Beyond T2 with three-electron density matrices: dicyanoacetylene (C₄N₂), (8e, 8o)

The model geometry is linear, with these bond lengths in Å: C1–N1, C4–N2 1.15; C1–C2, C3–C4 1.36; C2–C3 1.22. H is the Coulomb Hamiltonian of 8 electrons in the 8 natural orbitals of a ¹Ag CASSCF/cc-pVDZ solution, with 15 inner orbitals (7 ag, 6 b₁u, 1 b₂u, 1 b₃u) kept full. This finite model is defined by its integrals in double precision, and its lower bounds say nothing about the continuum.

Orbitals (D2h labels; main atomic weights):
1 (b₂g), 2 (b₃g): π(C–N); C1/C4 2p 50%, N 2p 47%
3 (b₂u), 4 (b₃u): π(C–N); N 2p 56%, C1/C4 2p 42%
5 (b₂g), 6 (b₃g): π*(C–N); N 2p 52%, C1/C4 2p 42%
7 (b₂u), 8 (b₃u): π*(C–N); C1/C4 2p 52%, N 2p 43%

The determinant Φ with occupations |22220000⟩ lies at −260.2842 hartree. E is H's lowest singlet eigenvalue, in millihartree (mEh) from there, and −E will be called the correlation energy. How much of the gap that the two-electron conditions leave do the four three-electron conditions close, and which of them matter?

Energy bounds are rounded outwards (lower ones down, upper ones up). The gaps and percentages that follow come from the printed numbers, except the last sentence's shares, which are rounded to add up to 100%.

⟨H⟩ is linear in the one- and two-electron density matrices (the moments), so its minimum under conditions that every state obeys is a lower bound, here certified in interval arithmetic. The minimizing moments are called the optimum. With annihilators a, occupations n = a†a and their total N, ⟨B†B⟩ ≥ 0 for any linear combination B of monomials aa (D), a†a† (Q) or a†a (G). For aaa (T1) or a†aa (T2), the three-electron terms cancel in ⟨B†B + BB†⟩ ≥ 0. The moments are spin-invariant, and obey the sum rules ⟨X(N − 8)⟩ = ⟨XS_z⟩ = 0 for X = 1 or a†a.

Full CI (468 ¹Ag functions) gives a state Ψ with the leading weights |22220000⟩ 0.879, |21120110⟩ 0.017, |12211001⟩ 0.017, |22111100⟩ 0.0078, |11221100⟩ 0.0061, |22202000⟩ 0.0060. Ψ proves E ≤ −164.8151 and is numerically exact, so a lower bound's gap to that is its own slack. With two-electron moments alone:
conditions | E ≥ | gap | gap over −E | seconds
DQG | −171.93 | 7.1149 | 4.3% | 0.3
DQG+T1 | −169.46 | 4.6449 | 2.8% | 0.4
DQG+T1+T2 | −166.468 | 1.6529 | 1.0% | 2.5

T1 and T2 each ask only that a sum of two squares be positive. With three-electron moments as further unknowns, each square can be held positive alone: ⟨B†B⟩ ≥ 0 for B of type aaa (D3) and a†a†a† (Q3), which add up to T1, and a†aa (E3) and a†a†a (F3), which add up to T2. The sum rules, now also with X = a†a†aa, tie the 56 electron triples to the 28 pairs. The unknowns grow from 316 to 4,348, and the new conditions are matrices of these sizes, by spatial symmetry.
operators | b₂g | b₃g | b₂u | b₃u
D3, Q3, spin 1/2 | 42 | 42 | 42 | 42
D3, Q3, spin 3/2 | 14 | 14 | 14 | 14
E3, F3, spin 1/2 | 128 | 128 | 128 | 128
E3, F3, spin 3/2 | 56 | 56 | 56 | 56

Each line below adds some of them to DQG+T1+T2. An eigenvalue is the least value of a condition's mean square over B with coefficients of norm 1, and the last column has those below −10⁻⁵ of the conditions left out, at the optimum found. That optimum is uncertified. Its three-electron moments do not enter ⟨H⟩ and need not be unique, so one violated inequality can sometimes be mended at no cost, even where the whole condition cannot.
added | E ≥ | gap over −E | share of the DQG+T1+T2 gap closed | seconds | eigenvalues
D3 and Q3 | −166.468 | 1.0% | 0% | 55 | E3 −0.010, F3 −0.010
E3 | −164.8393 | 0.015% | 99% | 80 | D3 −0.00042, Q3 −0.00096, F3 −0.00083
F3 | −164.8461 | 0.019% | 98% | 78 | D3 −0.0013, Q3 −0.00025, E3 −0.0017
E3 and F3 | −164.8230 | 0.0048% | 99.5% | 100 | D3 −0.00024, Q3 −0.00011
all four | −164.8226 | 0.0046% | 99.5% | 92 | –

With D3 and Q3, the optimum violates F3, for example on orbitals 1, 2, 3, 4 [π(C–N)] and 5, 8 [π*(C–N)]. Take B₁ = a†₁↑a†₃↑a₅↓, B₂ = a†₂↑a†₄↑a₅↓ and B₃ = a†₃↑a†₄↑a₈↓.
rounded mean of | Ψ | optimum
B₁†B₁ = (1−n₁↑)(1−n₃↑)n₅↓ = n₅↓ − n₁↑n₅↓ − n₃↑n₅↓ + n₁↑n₃↑n₅↓ | 0.00080 | 0.00041
B₂†B₂ = (1−n₂↑)(1−n₄↑)n₅↓ | 0.00081 | 0.00039
B₃†B₃ = (1−n₃↑)(1−n₄↑)n₈↓ | 0.00071 | 0.00039
B₁†B₂ = n₅↓a†₂↑a†₄↑a₃↑a₁↑ | −0.00030 | 0.00002
B₁†B₃ = (1−n₃↑)a†₄↑a†₅↓a₈↓a₁↑ | −0.00051 | −0.00046
B₂†B₃ = −(1−n₄↑)a†₃↑a†₅↓a₈↓a₂↑ | 0.00034 | 0.00038
For B = B₁ − B₂ + B₃, the last column gives ⟨B†B⟩ = 0.00041 + 0.00039 + 0.00039 − 2×0.00002 − 2×0.00046 − 2×0.00038 = −0.00053, against 0.00122 in Ψ. T2 lets this pass, because the optimum's ⟨BB†⟩ is about 2.7, which makes up for it. Imposing this 3×3 block alone gains next to nothing.

The optima can be compared with Ψ. In this selection, n with no arrow counts both spins, and S is an orbital's spin.
rounded mean of | Ψ | all four | DQG+T1+T2 | DQG
n₁, n₂ | 1.939 | 1.939 | 1.937 | 1.935
n₃, n₄ | 1.932 | 1.932 | 1.931 | 1.924
n₅, n₆ | 0.071 | 0.071 | 0.073 | 0.079
n₇, n₈ | 0.057 | 0.057 | 0.059 | 0.062
a†₆↑a†₆↓a₃↓a₃↑ | −0.080 | −0.080 | −0.081 | −0.103
a†₅↑a†₅↓a₁↓a₁↑ | −0.071 | −0.071 | −0.071 | −0.064
a†₇↑a†₇↓a₃↓a₃↑ | −0.063 | −0.063 | −0.064 | −0.060
S₁·S₄ | −0.014 | −0.014 | −0.014 | −0.008
S₁·S₅ | −0.009 | −0.009 | −0.009 | −0.009

So −164.8226 ≤ E ≤ −164.8151. The three-electron conditions divide the gap by about 1.6529/0.0075 = 220, for 37 times the run time. What is left is the sum of the certificate's squares in Ψ. In the one found, before rounding, F3 holds 50%, E3 holds 48% and the others 2%.